Completing the square for a Coulomb-plus-linear potential in three dimensions

(a) A particle in three dimensions has H = −∇² + V with V = r/4 − 4/r (ħ²/2m = 1). E₀ is its lowest energy with angular momentum ℓ = 1. Bound E₀ from below by factorizing H, and from above by a trial state.
(b) As in (a), with V = r/2 − 4/r.
(c) As in (a), with V = r − 4/r.

Bounds are rounded outwards (lower ones down, upper ones up). Gaps, and the percentages by which bounds miss, come from the rounded numbers as printed.

(a) Writing ψ = rYf(r), with Y a spherical harmonic, makes f a radial function in 5 dimensions, with ∇²f = f″ + 4f′/r and weight r⁴.

For real W(r), integrating ‖f′ + Wf‖² by parts gives H = A†A + U, with A = d/dr + W and U = V + div W − W², where div W = W′ + 4W/r (it is enough to treat f that vanish near r = 0). As A†A ≥ 0, E₀ ≥ inf U, and a number lies under U if the difference can be written with no negative term.

With W = a, U = r/4 − a² + (4a − 4)/r, and inf U is largest near a = 1.18. For W = 6/5,
  div W = 24/(5r) and W² = 36/25
  U = r/4 − 36/25 + 4/(5r)
  r(U + 11/20) = r²/4 − 89r/100 + 4/5 = (1/4)(r − 89/50)² + 79/10000 ≥ 0
so E₀ ≥ −11/20 = −0.55.

Upper bound. The mean energy of any trial state is at least E₀. The state f = e^(−ar) has ⟨rⁿ⁺¹⟩/⟨rⁿ⟩ = (n + 5)/(2a), and kinetic energy a². So ⟨H⟩ = a² + 5/(8a) − 2a, which has a minimum near a = 1.21, and a = 5/4 gives E₀ ≤ 25/16 + 1/2 − 5/2 = −7/16 = −0.4375.

A more flexible state does better. Take f = (1 + 3r/4)φ with φ = e^(−3r/2), so that f′/φ = −9r/8 − 3/4. Averaging over the normalized φ², ⟨rⁿ⁺¹⟩/⟨rⁿ⟩ = (n + 5)/3, so ⟨1/r⟩ = 3/4, ⟨r⟩ = 5/3, ⟨r²⟩ = 10/3 and ⟨r³⟩ = 70/9. Then
  norm = ⟨9r²/16 + 3r/2 + 1⟩ = 15/8 + 5/2 + 1 = 43/8
  kinetic = ⟨81r²/64 + 27r/16 + 9/16⟩ = 135/32 + 45/16 + 9/16 = 243/32
  potential = ⟨9r³/64 + 3r²/8 − 2r − 6 − 4/r⟩ = 35/32 + 5/4 − 10/3 − 6 − 3 = −959/96
and E₀ ≤ (243/32 − 959/96)/(43/8) = −115/258 < −0.4457.

So −0.5500 ≤ E₀ ≤ −0.4457, a gap of 7.1% of the kinetic energy (1.46). Numerically (uncertified) E₀ ≈ −0.44674. On the same scale the lower bound misses it by 7.1%, and the upper bounds −0.4375 and −0.4457 by 0.63% and 0.071%. In the numerical state, ⟨A†A⟩ makes up 6% of E₀ + 11/20 and ⟨U + 11/20⟩ the other 94%.

(b) With W = a, U = r/2 − a² + (4a − 4)/r, and inf U is largest near a = 1.30. For W = 4/3,
  div W = 16/(3r) and W² = 16/9
  U = r/2 − 16/9 + 4/(3r)
  r(U + 11/72) = r²/2 − 13r/8 + 4/3 = (1/2)(r − 13/8)² + 5/384 ≥ 0
so E₀ ≥ −11/72 > −0.1528.

Upper bound. The state f = e^(−ar) has ⟨rⁿ⁺¹⟩/⟨rⁿ⟩ = (n + 5)/(2a), and kinetic energy a². So ⟨H⟩ = a² + 5/(4a) − 2a, which has a minimum near a = 1.35, and a = 4/3 gives E₀ ≤ 16/9 + 15/16 − 8/3 = 7/144 < 0.0487.

A more flexible state does better. Take f = (1 + 5r/4)φ with φ = e^(−7r/4), so that f′/φ = −35r/16 − 1/2. Averaging over the normalized φ², ⟨rⁿ⁺¹⟩/⟨rⁿ⟩ = 2(n + 5)/7, so ⟨1/r⟩ = 7/8, ⟨r⟩ = 10/7, ⟨r²⟩ = 120/49 and ⟨r³⟩ = 240/49. Then
  norm = ⟨25r²/16 + 5r/2 + 1⟩ = 375/98 + 25/7 + 1 = 823/98
  kinetic = ⟨1225r²/256 + 35r/16 + 1/4⟩ = 375/32 + 25/8 + 1/4 = 483/32
  potential = ⟨25r³/32 + 5r²/4 − 23r/4 − 10 − 4/r⟩ = 375/98 + 150/49 − 115/14 − 10 − 7/2 = −1453/98
and E₀ ≤ (483/32 − 1453/98)/(823/98) = 419/13168 < 0.0319.

So −0.1528 ≤ E₀ ≤ 0.0319, a gap of 10% of the kinetic energy (1.78). Numerically (uncertified) E₀ ≈ 0.03024. On the same scale the lower bound misses it by 10%, and the upper bounds 0.0487 and 0.0319 by 1.0% and 0.093%. In the numerical state, ⟨A†A⟩ makes up 8% of E₀ + 11/72 and ⟨U + 11/72⟩ the other 92%.

(c) With W = a, U = r − a² + (4a − 4)/r, and inf U is largest near a = 1.47. For W = 3/2,
  div W = 6/r and W² = 9/4
  U = r − 9/4 + 2/r
  r(U − 39/68) = r² − 48r/17 + 2 = (r − 24/17)² + 2/289 ≥ 0
so E₀ ≥ 39/68 > 0.573.

Upper bound. Take f = φ = r^(2/5) e^(−9r/5), so that f′/φ = 2/(5r) − 9/5. Averaging over the normalized φ², ⟨rⁿ⁺¹⟩/⟨rⁿ⟩ = (5n + 29)/18, so ⟨1/r²⟩ = 27/38, ⟨1/r⟩ = 3/4 and ⟨r⟩ = 29/18. Then
  kinetic = ⟨81/25 − 36/(25r) + 4/(25r²)⟩ = 81/25 − 27/25 + 54/475 = 216/95
  potential = ⟨r − 4/r⟩ = 29/18 − 3 = −25/18
and E₀ ≤ 216/95 − 25/18 = 1513/1710 < 0.885.

So 0.573 ≤ E₀ ≤ 0.885, a gap of 14% of the kinetic energy (2.30). Numerically (uncertified) E₀ ≈ 0.8744. On the same scale the lower bound misses it by 13%, and the upper by 0.46%. In the numerical state, ⟨A†A⟩ makes up 10% of E₀ − 39/68 and ⟨U − 39/68⟩ the other 90%.